The Hartree–Fock weight in borepin, from energy moments

Borepin, C₆H₇B, is the planar ring BH–CH–CH–CH–CH–CH–CH, numbered 1 to 7 in that order. The ring atoms lie on a circle in the yz plane, with z pointing from its centre to B1 and numbers increasing from +z towards +y, and outside bonds are radial. Its bonds, and their symmetric copies, are B1–C2 = 1.53, C2–C3 = 1.38, C3–C4 = 1.42, C4–C5 = 1.38, B–H = 1.19 and C–H = 1.09 Å. Ĥ is the Coulomb Hamiltonian of 6 π electrons (42 more are frozen) in 7 orbitals: π₁² π₂² π₃² of Hartree–Fock (RHF) in cc-pVDZ, and the 4 virtual π combinations closest to the STO-3G space. Its rounded integrals define a finite-basis problem, not the continuum one. Energies are in mEh, with totals counted from E(RHF) = −255.954 Eh. The Fock levels are π₁ −479 (25% each on C4 and C5), π₂ −373 (28% each on C3 and C6), π₃ −315, π₄ 151 (25% each on C2 and C7), π₅ 170 (42% on B1), π₆ 417 (25% each on C4 and C5) and π₇ 442 (41% on B1). Percentages are uncertified weights of orbitals on atoms and, below, of vectors in excitations i → a of the RHF determinant (only the largest are listed).

ψ is the lowest of 254 ¹A₁ states (in C₂v), with energy E₀. Bound w = |⟨Φ|ψ⟩|², for the RHF determinant Φ, from its Lanczos coefficients a_k (diagonal) and b_k, which encode its energy moments, and a sharp floor under the second level. Bounds are rounded outwards. Widths are taken from the printed bounds; other table entries, intermediate steps and diagnostics use unrounded values.

As exceptions, (V/D)², the share of the variance and the share of the slack come from the printed numbers.

The second ¹A₁ level (46% π₃ → π₅), rounded down, is β = 154. A verified Cholesky factorization of Ĥ − β plus a rank-one term proves that only ψ lies below it (this step needs the whole matrix, and is not timed below). So w is Φ's whole weight below 154. These are the heaviest excitations in ψ, each with the norm V and mean energy D of its part of ĤΦ, and the first-order weight (V/D)² (all uncertified):
excitation | coupling V | energy D | (V/D)² | weight in ψ
π₃² → π₄² | 66 | 511 | 0.017 | 0.019
π₂ π₃ → π₄ π₅ | 83 | 675 | 0.015 | 0.017
π₁ π₃ → π₄ π₆ | 80 | 1018 | 0.0062 | 0.014
π₂ π₃ → π₄ π₇ | 54 | 913 | 0.0035 | 0.0069
π₁ π₂ → π₅ π₆ | 60 | 1074 | 0.0031 | 0.0063

Their V² make up 45% of the variance, b₁² = 232.78². With a₁ = 0, Cantelli's inequality gives w ≥ 154²/(154² + 232.78²) ≈ 0.304. Next, a₂ = 798.27, so the Ritz values are 399.135 ∓ √(399.135² + 232.78²) = −62.92 and 861.19. As E₀ is below the first, averaging (Ĥ − 861.19)² in Φ gives w ≤ (232.78² + 861.19²)/924.11² ≈ 0.932 (Gauss). For the other side, the pivots of the Lanczos matrix minus β start from d₁ = −154, with d₂ = 798.27 − 154 + 232.78²/154 = 996.1. Closing the chain with a* = β + b₂²/d₂ = 154 + 372.50²/996.1 = 293.3 makes β an eigenvalue, with the levels −99.5, 154 and 1037.1 (Gauss–Radau) and the lowest eigenvector (1, −0.4275, 0.4054). No spectrum with these moments has less weight below β (Chebyshev–Markov–Stieltjes), so w ≥ 1/(1 + 0.4275² + 0.4054²) ≈ 0.742.

Repeating this for 9 steps (0.7 ms to find a_k and b_k), the lowest levels also enclose E₀ (Lehmann, Ritz). The last column uses the uncertified w = 0.8984:
k | a_k | b_k | d_k | a* | E₀ ≥ | E₀ ≤ | w ≥ | w ≤ | width/(1 − w)
1 | 0 | 233 | −154 | −198 | −351.9 | 0 | 0.304 | 1 | 6.9
2 | 798 | 372 | 996 | 293 | −99.6 | −62.9 | 0.742 | 0.932 | 1.9
3 | 1297 | 575 | 1004 | 484 | −77.6 | −70.6 | 0.860 | 0.911 | 0.50
4 | 1496 | 743 | 1012 | 699 | −74.1 | −72.1 | 0.886 | 0.903 | 0.17
5 | 1825 | 860 | 1126 | 811 | −73.23 | −72.63 | 0.8940 | 0.9002 | 0.061
6 | 2037 | 885 | 1226 | 793 | −72.96 | −72.77 | 0.8969 | 0.8991 | 0.022
7 | 1977 | 880 | 1184 | 807 | −72.879 | −72.822 | 0.89789 | 0.89867 | 0.0077
8 | 1710 | 768 | 903 | 807 | −72.858 | −72.838 | 0.89819 | 0.89848 | 0.0029
9 | 1857 | 891 | 1050 | 911 | −72.8506 | −72.8441 | 0.89829 | 0.89841 | 0.0012

At k = 3, 75% of the slack is in the lower bound, whose spectrum puts 0.071 at 154. The true second level has 0.00025, and the heaviest excited levels have 0.012 at 431 (16% π₃² → π₄²), 0.012 at 694 (13% π₁² → π₄²) and 0.0089 at 748 (21% π₂ π₃ → π₄ π₇), uncertified. Lowering β to 41 or −27 would leave w ≥ 0.763 or 0.423. Knowing E₀ = −72.85 would give Eckart's w ≥ 154/226.85 ≈ 0.678, and Gordon's w ≤ 1/(1 + (72.85/232.78)²) ≈ 0.911, and then [0.872, 0.902] at k = 2, [0.8932, 0.8993] at k = 3 and [0.8969, 0.8987] at k = 4.